Casimir bounds for Ni₇ as a centred wheel with 6 spokes

All 7 sites are Ni²⁺ (s = 1). H = Σ J Sᵢ·Sⱼ over 12 bonds (model values, cm⁻¹):
J = 20 on 1–2, 1–6, 2–3, 3–4, 4–5, 5–6
J = 8 on 1–7, 2–7, 6–7
J = −8 on 3–7, 4–7, 5–7
Bound E₀, the lowest of its 2187 energies, by splitting H into solvable pieces.

Bounds are rounded outwards (lower ones down, upper ones up). Gaps, the slack and its shares come from the printed numbers.

If H is a sum of pieces, E₀ is at least the sum of their lowest eigenvalues. S(A) sums the spins on the sites A, so S(A)² = Σ s(s+1) + 2Σ Sᵢ·Sⱼ. Two such spins of sizes a and b, coupled to c (written a ⊗ b → c), have S(A)·S(B) = [c(c+1) − a(a+1) − b(b+1)]/2. Images are under (2 6)(3 5).

Minimizing each bond, E₀ ≥ −6×20×1×(1 + 1) − 3×8×1×(1 + 1) − 3×8×1×1 = −312. That would need S₁·S(2,6,7) = −3×2 = −6, below its minimum −4.

A star is a site with some of its neighbours. A linear program shares the couplings among stars:
  8 S₁·S(2,6,7) ≥ −8×1×(3 + 1) = −32
  8 S₂·S(1,3,7) ≥ −8×1×(3 + 1) = −32; likewise S₆·S(1,5,7)
  4 S₂·S(1,3) ≥ −4×1×(2 + 1) = −12; likewise S₆·S(1,5)
  8 S₃·S(2,4) ≥ −8×1×(2 + 1) = −24; likewise S₅·S(4,6)
  12 S₄·S(3,5) ≥ −12×1×(2 + 1) = −36
  −8 S₃·S₇ ≥ −8×1×1 = −8; likewise S₅·S₇
  −8 S₄·S₇ ≥ −8×1×1 = −8
Pairs in several pieces get their full J: 2×8 + 4 = 20 on 1–2, 2–3; 12 + 8 = 20 on 3–4 (and pairs equivalent by symmetry). So E₀ ≥ −32 − 2×32 − 2×12 − 2×24 − 36 − 2×8 − 8 = −228. No weights do better: ⟨Sᵢ·Sⱼ⟩ = −1.5 on 1–2, 1–6, 2–3, 3–4, 4–5, 5–6; −1 on 1–7, 2–7, 6–7; 1 on 3–7, 4–7, 5–7 obeys all such inequalities at this energy. But it makes S(1,2,7)² = 6 + 2×(−1.5 − 2×1) = −1, below its minimum 0.

Adding triangles:
  4 S₂·S(1,3,7) ≥ −4×1×(3 + 1) = −16; likewise S₆·S(1,5,7)
  2 S(1,2,7)² ≥ 0; likewise S(1,6,7)²
  12 S₂·S(1,3) ≥ −12×1×(2 + 1) = −36; likewise S₆·S(1,5)
  4 S₃·S(2,4) ≥ −4×1×(2 + 1) = −12; likewise S₅·S(4,6)
  16 S₄·S(3,5) ≥ −16×1×(2 + 1) = −48
  −8 S₃·S₇ ≥ −8×1×1 = −8; likewise S₅·S₇
  −8 S₄·S₇ ≥ −8×1×1 = −8
Pairs in several pieces get their full J: 12 + 2×4 = 20 on 1–2, 2–3; 2×4 = 8 on 1–7, 2–7; 16 + 4 = 20 on 3–4 (and pairs equivalent by symmetry). Subtract the squares' s(s+1) terms, 12×2 = 24. So E₀ ≥ −2×16 − 2×36 − 2×12 − 48 − 2×8 − 8 − 24 = −224. Bicliques such as S(1,3)·S(2,7) gain nothing.

S(A)², S(B)² and S(A)·S(B) commute, so mixed pieces are solvable too, bonded or not:
  8 S₂·S(1,3,7) + (4/3) S(1,3,7)² is least at 1 ⊗ 3 → 2: 8×(−4) + (4/3)×12 = −16 [2 images]
  −8 S₇·S(3,4,5) + 2 S(3,4,5)² is least at 1 ⊗ 2 → 3: −8×2 + 2×6 = −4
  12 S₂·S(1,3) ≥ −12×1×(2 + 1) = −36; likewise S₆·S(1,5)
  −(8/3) S₃·S(1,7) + (2/3) S(1,7)² is least at 1 ⊗ 2 → 3: −(8/3)×2 + (2/3)×6 = −4/3 [2 images]
  16 S₄·S(3,5) − 2 S(3,5)² is least at 1 ⊗ 2 → 1: 16×(−3) − 2×6 = −60
Pairs in several pieces get their full J: 12 + 8 = 20 on 1–2, 2–3; 8/3 − 8/3 = 0 on 1–3; 2×8/3 + 2×4/3 = 8 on 1–7; 16 + 4 = 20 on 3–4; 4 − 4 = 0 on 3–5; 8/3 − 8/3 − 8 = −8 on 3–7 (and pairs equivalent by symmetry). Subtract the squares' s(s+1) terms, (38/3)×2 = 76/3. So E₀ ≥ −2×16 − 4 − 2×36 − 2×4/3 − 60 − 76/3 = −196.

Any state's mean energy bounds E₀ from above. A collinear state with 2, 4, 6 down frustrates 1–7, 4–7 and gives −6×20 − 4×8 + 2×8 = −136. In a coupled state Sᵢ acts as gᵢS(A) (projection theorem), with g = 1 at first. Joining A to B adds the energy K times the product S(A)·S(B), where K = Σ J gᵢgⱼ over the bonds between them:
  Align S(1,7) to 2: g = 1/2, inner bonds 8×1 = 8.
  Align S(2,6) to 2: g = 1/2.
  Align S(3,5) to 2: g = 1/2.
  S(3,5) with S₄, 2 ⊗ 1 → 1: product (2 − 6 − 2)/2 = −3, K = 2×20×(1/2) = 20, energy −60; g scales by (6 − 3)/2 = 3/2 and −1/2.
  S(1,7) with S(3,4,5), 2 ⊗ 1 → 3: product (12 − 6 − 2)/2 = 2, K = −2×8×(1/2)×(3/4) − 8×(−1/2)×(1/2) = −4, energy −8; g scales by (6 + 2)/12 = 2/3 and 1/3.
  S(1,3,4,5,7) with S(2,6), 3 ⊗ 2 → 1: product (2 − 12 − 6)/2 = −8, K = 2×20×(1/3)×(1/2) + 2×20×(1/4)×(1/2) + 2×8×(1/3)×(1/2) = 43/3, energy −344/3.
So E₀ ≤ 8 − 60 − 8 − 344/3 = −524/3, with S = 1.

method | certified E₀ | relative gap to −183.55
12 bonds | ≥ −312.00 | 70%
+ 81 stars | ≥ −228.00 | 24%
+ 6 triangles | ≥ −224.00 | 22%
+ 6 bicliques | ≥ −224.00 | 22%
8 pieces as above | ≥ −196.00 | 6.8%
SDP, ⟨O†O⟩ ≥ 0 for O linear in the spins (13 moments, <0.1 s) | ≥ −272.01 | 48%
SDP, O quadratic (140 moments, <0.1 s) | ≥ −185.19 | 0.89%
collinear | ≤ −136.00 | 26%
coupled | ≤ −174.66 | 4.8%
diagonalization (blocks ≤ 105, <0.1 s) | −183.56 to −183.55 | 0

Uncertified ⟨Sᵢ·Sⱼ⟩, averaged over images, in the ground state (coupled state in brackets): −1.418 (−1.333) on 1–2, 0.823 (1.000) on 1–7, −1.307 (−1.000) on 2–3, −1.025 (−1.333) on 2–7, −1.439 (−1.500) on 3–4, 0.791 (0.750) on 3–7, −0.687 (−0.500) on 4–7. The last split's slack, −183.55 + 196 = 12.45, divides among its pieces by how far their means in that state (from unrounded correlations) exceed their minima:
piece | mean | minimum | share with images
12 S₂·S(1,3) | −32.7 | −36 | 53%
16 S₄·S(3,5) − 2 S(3,5)² | −57.7 | −60 | 18%
−(8/3) S₃·S(1,7) + (2/3) S(1,7)² | −0.66 | −4/3 | 11%
8 S₂·S(1,3,7) + (4/3) S(1,3,7)² | −15.38 | −16 | 10%
−8 S₇·S(3,4,5) + 2 S(3,4,5)² | −3.04 | −4 | 8%

Diagonalization finds S = 1 for the ground state. It puts other total spins, led by 0, above −167.07, so at least 16.48 cm⁻¹ higher.